Which operators carry a lower bound: 4 electrons in 4 orbitals of Cu(CH₂)(CO)⁻

Cu(CH₂)(CO)⁻, bent to 120°. Bond lengths in Å: Cu–C2 1.78; C2–H3 1.09. We keep 4 electrons in 4 localized RHF/def2-SVP orbitals, and freeze the other 48. Filled in the mean field: 1 = σ(C2–H3), 2 = s(Cu) + p(C2). Empty: 3 = σ*(Cu–C2), 4 = σ*(C2–H3).

Let a_p and b_p remove an up and a down electron from orbital p, and E_pq = a_p†a_q + b_p†b_q. Then H = Σ h_pq E_pq + ½ Σ (pq|rs) (E_pq E_rs − δ_qr E_ps) is defined by these rounded integrals, with h_pq = h_qp and (pq|rs) = (qp|rs) = (rs|pq). Any others are set to zero. That can drop small repulsion integrals, apart from their mean field, which we add to h. With that and the rounding, this H is only a model of the active space. Energies are in millihartree.
h11 = −1744, h22 = −1042, h33 = −659, h44 = −888, h12 = −32, h13 = 26, h14 = −105, h23 = 266, h24 = −22, h34 = 37
(11|11) = 679, (11|22) = 328, (11|33) = 284, (11|44) = 628, (22|22) = 340, (22|33) = 305, (22|44) = 336, (33|33) = 313, (33|44) = 297, (44|44) = 634
(12|12) = 19, (13|13) = 12, (14|14) = 150, (23|23) = 73, (24|24) = 14, (34|34) = 12
(11|12) = −9, (11|13) = −7, (11|14) = −3, (11|23) = −108, (11|24) = 13, (11|34) = 5, (22|12) = 9, (22|13) = −10, (22|14) = 60, (22|23) = −62, (22|24) = 3, (22|34) = −2, (33|12) = 5, (33|13) = −7, (33|14) = 55, (33|23) = −36, (44|12) = −8, (44|13) = −6, (44|14) = 5, (44|23) = −114, (44|24) = 9, (44|34) = 8
(12|13) = −13, (12|14) = 5, (12|24) = 12, (12|34) = −11, (13|23) = 3, (13|24) = −10, (13|34) = 10, (14|23) = −36, (14|24) = −7, (23|24) = −2, (24|34) = −11

E₀ is the lowest energy of this finite-basis H for 4 electrons with total spin 0. ⟨H⟩ is linear in the moments γ_pq = ⟨E_pq⟩ and Γ(pq|rs) = ⟨E_pq E_rs⟩ − δ_qr γ_ps, the spin-free one- and two-electron reduced density matrices (RDMs). As H is real, we can take the state to be real, with γ_pq = γ_qp and Γ(pq|rs) = Γ(rs|pq) = Γ(qp|sr). Minimizing ⟨H⟩ over all values of the moments that meet a chosen set of necessary conditions is a semidefinite program, and gives a lower bound (the variational 2-RDM method, or bootstrap).

Our operators are the excitations E_pq, the triplet excitations M_pq = √6 b_p†a_q, the singlet pairs S_pq = b_q a_p + b_p a_q, the triplet pairs T_pq = √6 a_q a_p, the hole pairs S† and T†, and c_p = √2 a_p and c†. The square roots only clear fractions. Averaging a state over all directions of its spin leaves γ and Γ unchanged, so we always do so, for trial states too. Then γ and Γ determine the averages of our operators' products, through ⟨a_p†a_q⟩ = γ_pq/2, ⟨a_p†b_r†b_s a_q⟩ = [2Γ(pq|rs) + Γ(ps|rq)]/6 and ⟨a_p†a_r†a_s a_q⟩ = [Γ(pq|rs) − Γ(ps|rq)]/6, and the same with a and b exchanged.

The N-representability conditions that we impose are:
- Sum rules, two for the number of electrons and one for the total spin: Σ γ_pp = 4, Σ_r Γ(pq|rr) = 3γ_pq and Σ_r Γ(pr|rq) = 0.
- The square O†O has ⟨O†O⟩ ≥ 0 for every real combination O of the operators in a chosen basis, so that their moment matrix ⟨A†B⟩ is positive semidefinite. It has a block for each type of operator, and the constant 1 counts as type E. Complete blocks give the P (S, T), Q (S†, T†) and G (E, M) conditions.

For a cubic operator O, the three-body terms cancel in the anticommutator {O†, O} = O†O + OO†, which we take as its square. So ⟨{O†, O}⟩ ≥ 0 is one more condition on the same moments (Erdahl). Cubic operators in the basis get blocks of their own, with entries ⟨{A†, B}⟩. The blocks Ec and Ma hold the products E_pq c_r (spin 1/2) and M_pq a_r (spin 3/2), and if complete they give the T2 condition. Sc and Ta hold S_pq c_r (spin 1/2) and T_pq a_r (spin 3/2), and give T1. Not all are independent, as S_pq c_r + S_qr c_p + S_rp c_q = 0.

This H is small enough to diagonalize, so we do that first. To make a trial state, we take the main kets of the exact lowest state, and optimize and round their amplitudes. This trial state, which we don't normalize, gives an upper bound. In its kets, pq creates the singlet pair a_p†b_q† + a_q†b_p†, and pp creates a_p†b_p†.
ψ = 1000|11 22⟩ − 123|11 33⟩ − 86|22 44⟩ − 12|12 34⟩ + 12|14 23⟩ + 12|33 44⟩ + 8|11 23⟩ − 8|11 44⟩ + 7|11 34⟩ − 6|12 44⟩ − 6|22 33⟩ − 3|11 24⟩ + 2|22 34⟩ − |23 44⟩
Its energy is U ≈ −3303.830, and its correlation energy, counted from its first ket, is 25. The orbitals hold 1.98, 1.97, 0.03 and 0.02 electrons. By the gap we mean U minus the lower bound, and by a gain or loss a rise or fall of the lower bound. We also use E₀ to judge our progress and decide when to stop.

With every linear and quadratic operator in the basis the gap is 0.808, and we keep those throughout. We start with all 116 cubic operators as well. The bound is then −3303.847, and the gap is 0.017. The question is which of our operators the bound needs, if we let the gap grow to a limit of about 0.54. Choices are made before rounding, and ties or very near ties are broken arbitrarily. Gains, losses and computed bounds follow from the rounded gaps, so a very small gain or loss shows as zero. Moments, matrix entries, weights and other diagnostics are each rounded from unrounded values, so they can disagree in the last digits, or show as zero when small. Numbers are computed in floating point unless they are called proved. Proved bounds are rounded outwards, and the windows between them come from the printed numbers, as do percentages. By the minimizer we mean the optimal moments, taken near their analytic centre if they aren't unique.

block | operators | gap without it | gap with no other cubic block
Ec | 64 | 0.051 | 0.018
Ma | 24 | 0.017 | 0.051
Sc | 24 | 0.017 | 0.051
Ta | 4 | 0.017 | 0.808

To make the search smaller, we first try removing each whole block, largest first, and do so unless the total loss would be too great. That removes blocks Ec, Sc and Ta, which leaves a gap of 0.051. We then try removing each operator in turn, and drop M11a2, M11a4, M21a3, M31a4, M41a4, M42a3 and M43a4, which add little. That leaves a gap of 0.053. From here we remove one operator at a time. Removing an operator is like adding an infinite ε to its diagonal entry in the moment matrix. As ε grows, the bound falls at the rate Z, the operator's diagonal entry in the certificate's Gram matrix. But Z shrinks as other operators take over, at first over the range r = −Z/(dZ/dε). So Zr is a rough guide to the loss. It is usually too low, and far too low if the others can't take over fully. One extra solve gives Z and r for every operator, from the interior-point solver's Hessian on the central path at a barrier weight of gap/200. The first time, we try every removal by solving again. After that we try the four with the least Zr, five at random, and those that lost least when last tried. We take the one that loses least, and the tables show it with a random sample of the others that we tried.

With 17 operators left, the gap is 0.053. We try 17 removals, and show 7.
operator | Z | r | Zr | loss
M11a3 | 131 | 0.000019 | 0.002 | 0.002
M12a4 | 5.4 | 0.0011 | 0.006 | 0.034
M13a4 | 0.0055 | 0.23 | 0.001 | 0.003
M21a4 | 66 | 0.000031 | 0.002 | 0.047
M22a4 | 40 | 0.00010 | 0.004 | 0.009
M32a3 | 55 | 0.000020 | 0.001 | 0.007
M42a4 | 87 | 0.000013 | 0.001 | 0.001
We remove M42a4, which takes two electrons from s(Cu) + p(C2) and σ*(C2–H3) and puts one into σ*(C2–H3). That makes M11a3 matter more: its loss rises from 0.002 to 0.018.

With 16 operators left, the gap is 0.054. We try 12 removals, and show 6.
operator | Z | r | Zr | loss
M11a3 | 216 | 0.00039 | 0.084 | 0.018
M12a3 | 80 | 0.000047 | 0.004 | 0.003
M12a4 | 7.7 | 0.014 | 0.11 | 0.071
M32a3 | 27 | 0.000060 | 0.002 | 0.019
M33a4 | 122 | 0.000068 | 0.008 | 0.012
M41a3 | 0.31 | 0.0040 | 0.001 | 0.005
We remove M12a3, which takes two electrons from s(Cu) + p(C2) and σ*(Cu–C2) and puts one into σ(C2–H3). That makes M21a2 matter more: its loss rises from 0.008 to 0.014.

With 15 operators left, the gap is 0.057. We try 10 removals, and show 7.
operator | Z | r | Zr | loss
M11a3 | 217 | 0.00049 | 0.11 | 0.042
M13a4 | 0.0053 | 1.3 | 0.007 | 0.013
M22a3 | 66 | 0.000046 | 0.003 | 0.032
M22a4 | 28 | 0.00060 | 0.017 | 0.031
M31a3 | 46 | 0.00020 | 0.009 | 0.012
M32a4 | 1.0 | 0.0016 | 0.002 | 0.014
M41a3 | 0.23 | 0.0052 | 0.001 | 0.004
We remove M41a3, which takes two electrons from σ(C2–H3) and σ*(Cu–C2) and puts one into σ*(C2–H3). That makes M22a3 matter more: its loss rises from 0.032 to 0.045.

Next we remove M23a4, which leaves a gap of 0.068.

With 13 operators left, the gap is 0.068. We try 9 removals, and show 5.
operator | Z | r | Zr | loss
M21a2 | 154 | 0.00056 | 0.086 | 0.040
M31a2 | 0.018 | 2.7 | 0.049 | 0.057
M32a3 | 18 | 0.00068 | 0.012 | 0.030
M32a4 | 0.77 | 0.0068 | 0.005 | 0.027
M33a4 | 52 | 0.00064 | 0.033 | 0.021
We remove M33a4, which takes two electrons from σ*(Cu–C2) and σ*(C2–H3) and puts one into σ*(Cu–C2). That makes M22a3 matter more: its loss rises from 0.042 to 0.069.
The new minimizer has Γ(33|44) = 0.0030 (0.0024 in ψ) and Γ(13|34) = −0.0003 (0.0001 in ψ; coefficient 20 in ⟨H⟩, counting every term with this moment). For A = M33a4, B = M22a4, C = M31a3 and D = M32a4,
⟨{A†, A}⟩ = 3γ33 − 3Γ(33|33) − Γ(33|44) − 2Γ(34|43) = 0.00207
⟨{A†, B}⟩ = −Γ(22|33) − 2Γ(23|32) = −0.00408, ⟨{B†, B}⟩ = 3γ22 − 3Γ(22|22) − Γ(22|44) − 2Γ(24|42) = 0.0079
⟨{A†, C}⟩ = 2Γ(13|34) + Γ(14|33) = 0.00035, ⟨{B†, C}⟩ = 0, ⟨{C†, C}⟩ = 3γ33 − Γ(11|33) − 2Γ(13|31) − 3Γ(33|33) = 0.0082
⟨{A†, D}⟩ = −3Γ(23|33) + Γ(23|44) − Γ(24|43) = 0.0070, ⟨{B†, D}⟩ = 3γ23 − 3Γ(22|23) − 2Γ(23|44) − Γ(24|43) = −0.0071, ⟨{C†, D}⟩ = Γ(12|34) − Γ(14|32) = 0.0304, ⟨{D†, D}⟩ = 3γ33 − 2Γ(22|33) + Γ(22|44) − Γ(23|32) − Γ(24|42) − 2Γ(33|44) − Γ(34|43) = 0.131
So O = A + 0.4B + 0.4C − 0.13D has ⟨{O†, O}⟩ = −0.00037, against 0.00016 in ψ.

Next we remove M31a3, which leaves a gap of 0.122.

With 11 operators left, the gap is 0.122. We try 7 removals, and show 6.
operator | Z | r | Zr | loss
M11a3 | 197 | 0.00062 | 0.12 | 0.094
M13a4 | 0.0030 | 3.5 | 0.011 | 0.022
M21a2 | 41 | 0.00044 | 0.018 | 0.022
M31a2 | 0.017 | 2.8 | 0.048 | 0.063
M32a3 | 6.4 | 0.0014 | 0.009 | 0.020
M32a4 | 0.64 | 0.026 | 0.017 | 0.032
We remove M32a3, which takes two electrons from s(Cu) + p(C2) and σ*(Cu–C2) and puts one into σ*(Cu–C2).
The new minimizer has Γ(22|23) = 0.0153 (0.0158 in ψ; coefficient −124 in ⟨H⟩). For A = M22a3, B = M11a3, C = M32a3 and D = M32a4,
⟨{A†, A}⟩ = 3γ22 − 3Γ(22|22) − Γ(22|33) − 2Γ(23|32) = 0.00219
⟨{A†, B}⟩ = −Γ(11|22) − 2Γ(12|21) = −0.00408, ⟨{B†, B}⟩ = 3γ11 − 3Γ(11|11) − Γ(11|33) − 2Γ(13|31) = 0.00787
⟨{A†, C}⟩ = 3γ23 − 3Γ(22|23) − 3Γ(23|33) = 0.00069, ⟨{B†, C}⟩ = −Γ(11|23) − 2Γ(12|31) = −0.00025, ⟨{C†, C}⟩ = 3γ33 − Γ(22|33) − 2Γ(23|32) − 3Γ(33|33) = 0.0023
⟨{A†, D}⟩ = −3Γ(23|43) = −0.0030, ⟨{B†, D}⟩ = 0, ⟨{C†, D}⟩ = Γ(22|34) − Γ(23|42) − 3Γ(33|34) = 0.0044, ⟨{D†, D}⟩ = 3γ33 − 2Γ(22|33) + Γ(22|44) − Γ(23|32) − Γ(24|42) − 2Γ(33|44) − Γ(34|43) = 0.13
So O = A + 0.5B − 0.3C + 0.03D has ⟨{O†, O}⟩ = −0.00020, against 0.00027 in ψ.

With 10 operators left, the gap is 0.142. We try 8 removals, and show 6.
operator | Z | r | Zr | loss
M11a3 | 198 | 0.00053 | 0.10 | 0.077
M12a4 | 6.6 | 0.032 | 0.21 | 0.384
M13a4 | 0.0015 | 7.6 | 0.011 | 0.015
M21a2 | 17 | 0.00028 | 0.005 | 0.012
M32a4 | 0.35 | 0.021 | 0.007 | 0.035
M41a2 | 0.017 | 2.3 | 0.039 | 0.091
We remove M21a2, which takes two electrons from σ(C2–H3) and s(Cu) + p(C2) and puts one into s(Cu) + p(C2).
The new minimizer has Γ(11|24) = −0.022 (−0.011 in ψ; coefficient 26 in ⟨H⟩) and Γ(12|41) = 0.011 (0.006 in ψ; coefficient 10 in ⟨H⟩). For A = M21a2, B = M21a4, C = M32a4 and D = M31a2,
⟨{A†, A}⟩ = 3γ22 − Γ(11|22) − 2Γ(12|21) − 3Γ(22|22) = 0.00216
⟨{A†, B}⟩ = Γ(11|24) − Γ(12|41) − 3Γ(22|24) = −0.00046, ⟨{B†, B}⟩ = 3γ22 − 2Γ(11|22) + Γ(11|44) − Γ(12|21) − Γ(14|41) − 2Γ(22|44) − Γ(24|42) = 0.0011
⟨{A†, C}⟩ = Γ(12|34) + 2Γ(14|32) = −0.0151, ⟨{B†, C}⟩ = −3Γ(12|32) = −0.0021, ⟨{C†, C}⟩ = 3γ33 − 2Γ(22|33) + Γ(22|44) − Γ(23|32) − Γ(24|42) − 2Γ(33|44) − Γ(34|43) = 0.132
⟨{A†, D}⟩ = 3γ23 − 2Γ(11|23) − Γ(12|31) − 3Γ(22|23) = −0.045, ⟨{B†, D}⟩ = −3Γ(23|24) = −0.041, ⟨{C†, D}⟩ = Γ(12|24) + Γ(13|34) − Γ(14|22) + 2Γ(14|33) = −0.01, ⟨{D†, D}⟩ = 3γ33 + Γ(11|22) − 2Γ(11|33) − Γ(12|21) − Γ(13|31) − 2Γ(22|33) − Γ(23|32) = 5.85
So O = A + 0.7B + 0.1C + 0.01D has ⟨{O†, O}⟩ = −0.00085, against 0.00066 in ψ.

With 9 operators left, the gap is 0.154. We try 6 removals.
operator | Z | r | Zr | loss
M12a4 | 6.8 | 0.036 | 0.24 | 0.382
M13a4 | 0.0016 | 9.0 | 0.014 | 0.018
M21a4 | 140 | 0.0022 | 0.31 | 0.352
M22a4 | 9.3 | 0.0031 | 0.029 | 0.054
M31a2 | 0.013 | 2.7 | 0.035 | 0.048
M32a4 | 0.14 | 0.16 | 0.022 | 0.047
We remove M13a4, which takes two electrons from σ*(Cu–C2) and σ*(C2–H3) and puts one into σ(C2–H3).

Next we remove M22a4, which leaves a gap of 0.215.

With 7 operators left, the gap is 0.215. We try 6 removals.
operator | Z | r | Zr | loss
M11a3 | 91 | 0.00013 | 0.012 | 0.022
M12a4 | 4.2 | 0.013 | 0.055 | 0.325
M22a3 | 136 | 0.0029 | 0.39 | 0.305
M31a2 | 0.0081 | 5.1 | 0.041 | 0.071
M32a4 | 0.10 | 0.29 | 0.029 | 0.047
M41a2 | 0.0094 | 2.4 | 0.023 | 0.057
We remove M11a3, which takes two electrons from σ(C2–H3) and σ*(Cu–C2) and puts one into σ(C2–H3).
The new minimizer has Γ(12|43) = 0.0020 (0.0009 in ψ; coefficient −22 in ⟨H⟩) and Γ(13|42) = 0.0008 (0.0000 in ψ; coefficient −20 in ⟨H⟩). For A = M21a4 and B = M11a3,
⟨{A†, A}⟩ = 3γ22 − 2Γ(11|22) + Γ(11|44) − Γ(12|21) − Γ(14|41) − 2Γ(22|44) − Γ(24|42) = 0.0010
⟨{A†, B}⟩ = −2Γ(12|43) − Γ(13|42) = −0.0048, ⟨{B†, B}⟩ = 3γ11 − 3Γ(11|11) − Γ(11|33) − 2Γ(13|31) = 0.008
So O = A + 0.5B has ⟨{O†, O}⟩ = −0.0018, against 0.00074 in ψ.

With 6 operators left, the gap is 0.237. We try 6 removals, and show 5.
operator | Z | r | Zr | loss
M12a4 | 2.4 | 0.087 | 0.21 | 0.362
M21a4 | 114 | 0.0018 | 0.21 | 0.381
M31a2 | 0.0068 | 5.2 | 0.035 | 0.068
M32a4 | 0.091 | 0.24 | 0.022 | 0.041
M41a2 | 0.0065 | 4.4 | 0.029 | 0.064
We remove M32a4, which takes two electrons from s(Cu) + p(C2) and σ*(C2–H3) and puts one into σ*(Cu–C2).
The new minimizer has Γ(13|22) = 0.031 (0.000 in ψ; coefficient −20 in ⟨H⟩) and Γ(12|34) = 0.0164 (0.0145 in ψ; coefficient −22 in ⟨H⟩). For A = M22a3, B = M12a4 and C = M32a4,
⟨{A†, A}⟩ = 3γ22 − 3Γ(22|22) − Γ(22|33) − 2Γ(23|32) = 0.00227
⟨{A†, B}⟩ = −2Γ(12|34) − Γ(14|32) = −0.0169, ⟨{B†, B}⟩ = 3γ11 − 2Γ(11|22) − 2Γ(11|44) − Γ(12|21) − Γ(14|41) + Γ(22|44) − Γ(24|42) = 0.130
⟨{A†, C}⟩ = −3Γ(23|43) = −0.0073, ⟨{B†, C}⟩ = 3γ13 − Γ(12|23) − 2Γ(13|22) − 2Γ(13|44) − Γ(14|43) = 0.000, ⟨{C†, C}⟩ = 3γ33 − 2Γ(22|33) + Γ(22|44) − Γ(23|32) − Γ(24|42) − 2Γ(33|44) − Γ(34|43) = 0.13
So O = A + 0.13B + 0.06C has ⟨{O†, O}⟩ = −0.00034, against 0.00065 in ψ.

With 5 operators left, the gap is 0.278. We try 5 removals.
operator | Z | r | Zr | loss
M12a4 | 2.4 | 0.088 | 0.21 | 0.340
M21a4 | 99 | 0.0013 | 0.13 | 0.348
M22a3 | 116 | 0.0025 | 0.29 | 0.493
M31a2 | 0.0058 | 5.0 | 0.029 | 0.053
M41a2 | 0.0063 | 4.4 | 0.028 | 0.053
We remove M31a2, which takes two electrons from σ(C2–H3) and s(Cu) + p(C2) and puts one into σ*(Cu–C2).
The new minimizer has Γ(24|42) = −0.0155 (−0.0162 in ψ; coefficient 14 in ⟨H⟩). For A = M21a4, B = M12a4 and C = M31a2,
⟨{A†, A}⟩ = 3γ22 − 2Γ(11|22) + Γ(11|44) − Γ(12|21) − Γ(14|41) − 2Γ(22|44) − Γ(24|42) = 0.00075
⟨{A†, B}⟩ = −3Γ(12|12) = −0.0092, ⟨{B†, B}⟩ = 3γ11 − 2Γ(11|22) − 2Γ(11|44) − Γ(12|21) − Γ(14|41) + Γ(22|44) − Γ(24|42) = 0.128
⟨{A†, C}⟩ = −3Γ(23|24) = −0.060, ⟨{B†, C}⟩ = 3Γ(13|14) = 0.00, ⟨{C†, C}⟩ = 3γ33 + Γ(11|22) − 2Γ(11|33) − Γ(12|21) − Γ(13|31) − 2Γ(22|33) − Γ(23|32) = 5.86
So O = A + 0.1B + 0.01C has ⟨{O†, O}⟩ = −0.00042, against 0.00031 in ψ.

We stop at four operators, the fewest that we set out to keep. The cheapest further removal, of M41a2, would leave a gap of 0.380. We end with these 4 cubic operators, for which the bound is −3304.161 and the gap is 0.331:
Block Ma: M12a4, M21a4, M22a3, M41a2

Losses don't add. Two operators that can stand in for each other lose more together than the sum, and two that need each other lose less. We try all 6 pairs that share an orbital or a block:
A | B | without A | without B | without both
M12a4 | M21a4 | 0.323 | 0.303 | 0.430
M12a4 | M22a3 | 0.323 | 0.443 | 0.458
M12a4 | M41a2 | 0.323 | 0.049 | 0.477
M21a4 | M22a3 | 0.303 | 0.443 | 0.477
M21a4 | M41a2 | 0.303 | 0.049 | 0.309
M22a3 | M41a2 | 0.443 | 0.049 | 0.452

For comparison, a greedy search upwards from no cubic operators picks these, with the gap after each: M32a4, M41a4 and M42a3 → 0.367; M41a3 → 0.278.

The dual solution is a certificate: it writes ⟨H⟩ as the bound plus nonnegative terms, such as weighted squares. A term's slack is its value in ψ, so the slacks add up to the gap and show where the bound, or ψ, falls short. In a tight certificate, an operator's square can therefore have a large weight only if the operator nearly annihilates ψ. A certificate's split into squares isn't unique, so squares that we quote in different places can come from different splits.

The sum-of-squares certificate for the conditions that we chose, rounded to rational numbers and verified in exact arithmetic, proves E₀ ≥ −3304.161. These are some of its main squares:
weight | operator | slack
480 | E14 + 0.12 E22 + 0.11 E33 − 0.24 + … | 0.058
155 | E23 + 0.48 E33 + 0.45 E22 − 0.92 + … | 0.055
118 | E33 + E22 + 0.19 E12 − 1.99 + … | 0.067
103 | M14 − 0.11 M23 − 0.09 M41 − 0.09 M22 + … | 0.011
30 | S22† + 0.69 S11† − 0.31 S23† + 0.2 S14† + … | 0.009
98 | M22a3 + 0.6 M21a4 + 0.15 M12a4 + … | 0.045
To see why M14 and M41 go together, note that M14|22 44⟩ = −M41|11 22⟩. These kets have amplitudes −86 and 1000 in ψ, so they cancel in M14 − 0.086 M41. Its square averages to 0.0011 in ψ, against 0.045 for M14 alone.
Since S22† puts an electron into the nearly full s(Cu) + p(C2), it nearly annihilates ψ, and its square averages to only 0.060 there.
Since M21a4 takes an electron from the nearly empty σ*(C2–H3), and its adjoint puts an electron into the nearly full σ(C2–H3), both nearly annihilate ψ, and its square averages to only 0.0009 there.

With the trial state, we have proved −3304.161 ≤ E₀ ≤ −3303.829, a window of 0.332, or 1.3% of ψ's correlation energy. Our earlier diagonalization gave E₀ ≈ −3303.843, so the lower bound is off by 0.318 and the upper by 0.014.